Glauber dynamics of a lattice gas on the rectangular lattice

Every site of the rectangular lattice (each site has 2 horizontal bonds and 2 vertical bonds) has a particle (●) or none (○). A configuration's weight has a factor 1/3 per horizontal bond with both ends occupied, 1/4 per vertical bond with both ends occupied and 1/2 per particle. At rate 1 each site is redrawn given the rest. Bound the generator's least nonzero decay rate Δ, for all large periodic systems whose sides are multiples of 6 cells.

All bounds and ranges are rounded outwards (lower limits down, upper ones up). The percentage width comes from the printed bounds.

Dobrushin's bound. A one-site difference between two coupled copies heals at rate 1. It spreads to a neighbour no faster than its influence, the total variation by which it changes that neighbour's law. So Δ ≥ 1 − Σ influence. Throughout, outside neighbours are treated as independent, even if shared or adjacent, which only adds cases. A site's law, as one neighbour (the partner) changes, with one row for each value of its odds:
other neighbours | odds ●:○ without the partner | P(●) if the partner is ●, ○ | influence
horizontal bond:
horizontal ●, vertical ●● | 1:96 | 1/289, 1/97 | 192/28033
horizontal ●, vertical ●○ | 1:24 | 1/73, 1/25 | 48/1825
horizontal ●, vertical ○○ | 1:6 | 1/19, 1/7 | 12/133
horizontal ○, vertical ●● | 1:32 | 1/97, 1/33 | 64/3201
horizontal ○, vertical ●○ | 1:8 | 1/25, 1/9 | 16/225
horizontal ○, vertical ○○ | 1:2 | 1/7, 1/3 | 4/21
vertical bond:
horizontal ●●, vertical ● | 1:72 | 1/289, 1/73 | 216/21097
horizontal ●●, vertical ○ | 1:18 | 1/73, 1/19 | 54/1387
horizontal ●○, vertical ● | 1:24 | 1/97, 1/25 | 72/2425
horizontal ●○, vertical ○ | 1:6 | 1/25, 1/7 | 18/175
horizontal ○○, vertical ● | 1:8 | 1/33, 1/9 | 8/99
horizontal ○○, vertical ○ | 1:2 | 1/9, 1/3 | 2/9
Here 1 − (2·4/21 + 2·2/9) gives Δ ≥ 11/63.

Pairs. Minus the generator is a sum H of projectors hₓ = 1 − (conditional average over site x), which commute unless adjacent, so H² ≥ H + Σ{h,h′} over bonds. Also {h,h′} ≥ −c(h + h′), with c the two sites' maximal correlation given the rest. The largest distinct values:
bond | their odds without each other | joint weights | c²
horizontal | 1:2, 1:2 | [[1,6], [6,12]] | 24²/(7·18·7·18) = 16/441
vertical | 1:2, 1:2 | [[1,8], [8,16]] | 48²/(9·24·9·24) = 4/81
So the largest c on each bond equals the largest influence, and this gains nothing on Dobrushin.

The coefficient of h may depend on the other sites, which h leaves alone. An exact check shows {h,h′} + ah + a′h′ ≥ 0 with these a, listed by the site's odds without its partner, for partner ●, ○:
vertical bond: 1:72 → 0.21, 0.01; 1:18 → 0.37, 0.04; 1:24 → 0.29, 0.03; 1:6 → 0.38, 0.1; 1:8 → 0.31, 0.08; 1:2 → 0.46, 0.19
horizontal bond: 1:96 → 0.13, 0.01; 1:24 → 0.15, 0.03; 1:32 → 0.08, 0.02; 1:6 → 0.3, 0.08; 1:8 → 0.24, 0.07; 1:2 → 0.4, 0.15
Over its bonds, a site's a add up, for example, to 2·0.21 + 2·0.13 = 0.68 amid horizontal ●●, vertical ●●; 0.03 + 0.38 + 0.03 + 0.24 = 0.68 amid horizontal ●○, vertical ●○; 2·0.04 + 2·0.3 = 0.68 amid horizontal ●●, vertical ○○; 2·0.1 + 0.08 + 0.4 = 0.68 amid horizontal ●○, vertical ○○; 2·0.31 + 2·0.02 = 0.66 amid horizontal ○○, vertical ●●; 0.08 + 0.46 + 2·0.07 = 0.68 amid horizontal ○○, vertical ●○; 2·0.19 + 2·0.15 = 0.68 amid horizontal ○○, vertical ○○. The largest possible sum is 0.68, so Δ ≥ 0.32.

Clusters. A semidefinite program shares the products in H² among the bonds and the connected sets of k sites, so that each set's Σb{h,h′} + Σah is ≥ 0 for every boundary. Then Δ ≥ 1 − Σa, summed over the sets that contain a site.
k | shapes | boundary cases | Δ ≥ (each a constant) | Δ ≥ (each a depends on the neighbours) | unknowns in the latter | seconds
2 | 2 | 42 | 0.174 | 0.342 | 24 | 0.03
3 | 3 | 312 | 0.254 | 0.371 | 113 | 0.6
4 | 9 | 2428 | 0.322 | 0.393 | 359 | 50
Without the positive products of non-neighbours, k = 4 gives 0.359.

Upper bound. Δ ≤ ⟨H²⟩/⟨H⟩ for any test function. Take Σεₓuₓ, with u = 1, 0 on ●, ○ and ε alternating in sign. With dₓ = hₓuₓ, the ratio is 1 + 2Σ_bonds Re(ε*ε′)⟨dd′⟩/Σ_sites |ε|²⟨d²⟩. Each average lies between its extremes over all boundary conditions of a surrounding patch:
patch | ⟨d²⟩ | ⟨dd′⟩ horizontal | ⟨dd′⟩ vertical | Δ ≤
8 sites (0.01 s) | 0.112 to 0.204 | 0.0134 to 0.0341 | 0.0161 to 0.0388 | 0.711
10 sites (0.02 s) | 0.113 to 0.188 | 0.0135 to 0.0314 | 0.0163 to 0.0355 | 0.683
14 sites (0.04 s) | 0.115 to 0.157 | 0.0138 to 0.025 | 0.0166 to 0.0294 | 0.613
20 sites (1 s) | 0.13 to 0.156 | 0.0145 to 0.0194 | 0.0174 to 0.0229 | 0.592
Per cell, the last is 1 + (−2·0.0145 − 2·0.0174)/(0.156). So 0.393 ≤ Δ ≤ 0.592, a width of 34% of the upper bound.